A particle in a floor plan of 15 rectangles

· A · · · ·
B C D E · ·
· F G H I J
K L M N O ·

The columns are 2, 1, 1, 2, 4 and 1 wide, and the rows, from the top, 3, 3, 2 and 2 high. Bound the lowest eigenvalue λ of the continuum −∇² in the lettered region, with ψ = 0 on its walls. Which shared edges matter most to the lower bound?

Bounds are rounded outwards (lower ones down, upper ones up). Gaps and losses come from the printed bounds.

Enlarging the region lowers λ, so the enclosing 11×10 box gives λ ≥ π²(1/121 + 1/100) ≥ 0.1802. Rounding it into a disc of the same area 59 also lowers it (Faber–Krahn), so λ ≥ 2.4048²π/59 ≥ 0.3079. Along a wall-to-wall chord of length ℓ, the kinetic energy is at least π²/ℓ² per unit probability. Summed over the axis-parallel chords through a point, 1/ℓ² is 1/100 + 1/100 = 1/50 in L; 1/100 + 1/81 = 181/8100 in F; 1/100 + 1/49 = 149/4900 in M and N; 1/81 + 1/49 = 130/3969 in G and H; 1/100 + 1/36 = 17/450 in C; 1/49 + 1/36 = 85/1764 in D and E; and no less in A, B, I, J, K and O. So λ ≥ π²/50 ≥ 0.1973.

The inscribed 8×4 rectangle FGHILMNO gives λ ≤ 5π²/64 ≤ 0.7711. A better trial state mixes the normalized ground states of three rectangles, each extended by zero: u₁ on FGHILMNO (8×4, level 0.7711), u₂ on CDEFGHLMN (4×7, level 0.8183) and u₃ on BCDE (6×3, level 1.371). Where they overlap, (∫uᵢuⱼ, ∫∇uᵢ·∇uⱼ) is (0.418, 0.149) for u₁u₂; (0.403, 0.192) for u₂u₃. These are rounded to the safe side, and ψ = 10u₁ + 9u₂ + u₃ has ∫ψ² ≥ 264.494 and ∫|∇ψ|² ≤ 175.0393, so λ ≤ 0.6618.

Hersch's method gives each shared edge its own number p, and adds p∫ψ² over that edge to the energy on one side and −p∫ψ² on the other, which changes nothing in total. Each rectangle then separates into intervals with these Robin coefficients at their ends (∞ at walls), and λ is at least the lowest rectangle's level. The table gives each interval's two coefficients and its ground state, with rounded constants and coordinates measured within the rectangle, and adds up the exact levels, each rounded down.

rectangle | x ends: ground state | y ends: ground state | level ≥
A | (∞, ∞): sin(πx) | (−3.05, ∞): sinh(3.05(3−y)) | 9.869 − 9.303 = 0.566
B | (∞, −0.82): sinh(0.739x) | (∞, ∞): sin(πy/3) | −0.546 + 1.096 = 0.550
C | (0.82, −0.34): sin(0.416x + 0.47) | (0.29, 3.05): sin(0.607(3−y) + 0.20) | 0.173 + 0.368 = 0.541
D | (0.34, 0): cos(0.552(1−x)) | (−0.05, ∞): sin(0.490(3−y)) | 0.304 + 0.239 = 0.543
E | (0, ∞): cos(πx/4) | (−0.4, ∞): sinh(0.263(3−y)) | 0.616 − 0.070 = 0.546
F | (∞, −0.74): sin(0.861x) | (−0.04, −0.29): cosh(0.440y − 0.091) | 0.740 − 0.195 = 0.545
G | (0.74, −0.15): cos(0.631x − 0.86) | (0.27, 0.05): cos(0.377y − 0.62) | 0.398 + 0.141 = 0.539
H | (0.15, 0.45): cos(0.507x − 0.29) | (0.24, 0.4): cos(0.533y − 0.42) | 0.256 + 0.284 = 0.540
I | (−0.45, 1.57): sinh(0.435(4−x) + 0.28) | (0.12, ∞): sin(0.855(2−y)) | −0.189 + 0.731 = 0.542
J | (−1.57, ∞): sinh(1.38(1−x)) | (∞, ∞): sin(πy/2) | −1.918 + 2.467 = 0.549
K | (∞, −1.39): sinh(1.38x) | (∞, ∞): sin(πy/2) | −1.902 + 2.467 = 0.565
L | (1.39, −0.64): sinh(0.334x + 0.25) | (∞, 0.04): sin(0.810y) | −0.112 + 0.656 = 0.544
M | (0.64, −0.23): cos(0.480x − 0.93) | (∞, −0.27): sin(0.561y) | 0.230 + 0.314 = 0.544
N | (0.23, 0.18): cos(0.437x − 0.48) | (∞, −0.24): sin(0.593y) | 0.191 + 0.351 = 0.542
O | (−0.18, ∞): sin(0.223(4−x)) | (∞, −0.12): sin(0.701y) | 0.049 + 0.490 = 0.539

Hence λ ≥ 0.539, set by G and O. Subdividing tightens this. Each row below uses the optimal p on its grid for the lower bound, and Rayleigh–Ritz with piecewise biquadratic functions for the upper one. Graded parts grow as 1:3:5:… from both ends.

parts per side | numbers p | functions | lower | upper | gap/upper | time
1 | 19 | 39 | 0.542 | 0.596 | 9.1% | 7 ms
2 equal | 98 | 197 | 0.560 | 0.589 | 4.9% | 20 ms
4 equal | 436 | 873 | 0.573 | 0.587 | 2.4% | 40 ms
8 equal | 1832 | 3665 | 0.5798 | 0.5856 | 0.99% | 0.2 s
8 graded | 1832 | 3665 | 0.5821 | 0.5851 | 0.51% | 0.2 s
16 graded | 7504 | 15009 | 0.58410 | 0.58493 | 0.14% | 1.4 s

The certificate's 0.539 closes 83% of the gap between Faber–Krahn's 0.3079 and the upper bound 0.58493.

The undivided rectangles give 0.5427 with optimal p. Here one edge at a time is held at p = 0, a plain Neumann cut, and the others are re-optimized.

edge | size of its best p | λ ≥ | loss
F–G | 0.74 | 0.4680 | 0.0747
H–I | 0.45 | 0.4883 | 0.0544
B–C | 0.82 | 0.4935 | 0.0492
E–H | 0.40 | 0.4947 | 0.0480
C–D | 0.34 | 0.5138 | 0.0289
H–N | 0.24 | 0.5195 | 0.0232
A–C | 3.05 | 0.5255 | 0.0172
L–M | 0.64 | 0.5256 | 0.0171
K–L | 1.40 | 0.5307 | 0.0120
G–H | 0.15 | 0.5313 | 0.0114
G–M | 0.27 | 0.5368 | 0.0059
M–N | 0.23 | 0.5369 | 0.0058
I–O | 0.12 | 0.5369 | 0.0058
N–O | 0.17 | 0.5385 | 0.0042

No other edge costs more than the last row. The largest p, 3.05 at A–C, isn't the most needed: its two rectangles hold 3.4% of the best trial state, and those of F–G hold 15%.